Closed-walk bounds for the Γ-matrix Kitaev model on the Shastry–Sutherland lattice, K = (2, 1)

Spins 3/2, each with five anticommuting Hermitian matrices Γ that square to 1, sit on the infinite Shastry–Sutherland lattice (a square lattice with orthogonal diagonal dimers, equivalent to the tiling 3².4.3.4). Its 2D cell has four sites (A1 to A4), and A2(−1,0) is A2 shifted by (−1,0) cells. Each cell's ten bonds form two symmetry classes:
class 1, K₁ = 2: A1–A2, A1–A2(−1,0), A1–A3, A1–A3(0,1), A2–A4, A2–A4(0,1), A3–A4, A3–A4(−1,0) (making a connected net)
class 2, K₂ = 1: A1–A4(−1,1), A2–A3 (making dimers)
A site uses a different Γ for each of its bonds in H = Σ K ΓᵢΓⱼ. Bound the ground-state energy per site, e, without assuming a flux sector.

Bounds are rounded outwards (lower ones down, upper ones up), and any percentage after “over” down. Gaps come from the printed bounds.

Kitaev's mapping turns H into free Majorana fermions with conserved bond signs uᵢⱼ = −uⱼᵢ = ±1. For the best signs, e = −⟨|ε|⟩/2, averaged over the eigenvalues ε of Mᵢⱼ = iKuᵢⱼ. Row sums show |ε| ≤ 9. The moments μₙ = ⟨εⁿ⟩ count closed walks, and odd loops cancel against their reverses. Let w₁, w₂, w₃, w₄, w₅ be the mean product of iu around these loops, from −1 (π flux) to 1:
w₁: A1–A2–A4–A3, two squares a cell
w₂: A1–A2–A4(0,1)–A3(0,1), two squares a cell
w₃: A1–A3–A4–A2–A4(0,1)–A3(0,1), eight hexagons a cell
w₄: A1–A3–A2–A1(1,0)–A4(0,1)–A3(0,1), eight hexagons a cell
w₅: A1–A3–A2–A4(0,1)–A2(0,1)–A3(0,1), four hexagons a cell
With ΣK² = 17 at A1,
  μ₂ = 17
  μ₄ = 513 + 64w₁ + 64w₂
  μ₆ = 18353 + 4896w₁ + 4992w₂ + 1536w₃ + 384w₄ + 192w₅
  μ₈ = 716289 + 293632w₁ + 302336w₂ + 165888w₃ + 38912w₄ + 19456w₅ + 61568v
where −1 ≤ v ≤ 1 averages the 102 further loops a cell that 8 steps can trace.

Cauchy–Schwarz gives e ≥ −√μ₂/2 ≥ −2.0616. An even polynomial that touches t = |ε| from above at 3 and 6 uses more:
  32076 + 6075t² − 108t⁴ + t⁶ − 26244t = (t − 3)²(t − 6)²(99 + 18t + t²) ≥ 0.
Averaging gives 26244⟨|ε|⟩ ≤ 98300 − 2016w₁ − 1920w₂ + 1536w₃ + 384w₄ + 192w₅, which is at most 104348, at w₁ = −1, w₂ = −1, w₃ = 1, w₄ = 1 and w₅ = 1. So e ≥ −26087/13122 > −1.9881.

For a trial sector, take u = 1 along each bond as listed, but −1 on A1–A2(−1,0), A3–A4 and A1–A4(−1,1), repeated in every cell. Then w₁ = −1, w₂ = −1, w₃ = 1, w₄ = 1 and w₅ = 1, and this sector has μ₄ = 385 and μ₆ = 10577. Hölder's inequality gives e ≤ −√(μ₂³/μ₄)/2 ≤ −1.7861, and polynomials under |ε| of degree 8 and 60 give −1.9271 and −1.9705. An uncertified band sum is −1.9705.

Any even polynomial above |ε| on [0, 9] bounds e from below once every loop is given its worst flux. A linear program picks one of each degree, and Sturm's theorem checks it. The last two columns describe the uncertified optimum, and like the gap they use the loop relations.
degree | loop types | e ≥ | with loop relations | relative gap to −1.9705 | touches at t | w₁, w₂, w₃, w₄
2 | 0 | −2.0616 | −2.0616 | 4.6% | 4.1 | –
4 | 2 | −2.0265 | −2.0265 | 2.8% | 3.9, 9.0 | −1, −1
6 | 5 | −1.9858 | −1.9858 | 0.78% | 3.2, 5.6 | −1, −1, 1, 1
8 | 22 | −1.9858 | −1.9825 | 0.61% | 3.1, 5.4, 9.0 | −1, −1, 1, 1
10 | 132 | −1.9858 | −1.9745 | 0.20% | 2.5, 4.3, 6.2 | −1, −1, 1, 1
The 3258 loop relations at degree 10 are among the linear inequalities that follow when two loops' signs fix that of a third.

The best lower bound is the table's entry for degree 10 with loop relations, from a separate polynomial that isn't printed. So −1.9745 ≤ e ≤ −1.9705. At degree 10 with the loop relations, w₁ ≥ −0.94 would force e ≥ −1.9703, so over 97% of those squares have π flux; and w₂ ≥ −0.93 would force e ≥ −1.9697, so over 96% of those squares have π flux; and w₃ ≤ 0.94 would force e ≥ −1.9703, so over 97% of those hexagons have zero flux. Only w₁, w₂ and w₃ were tested in this way.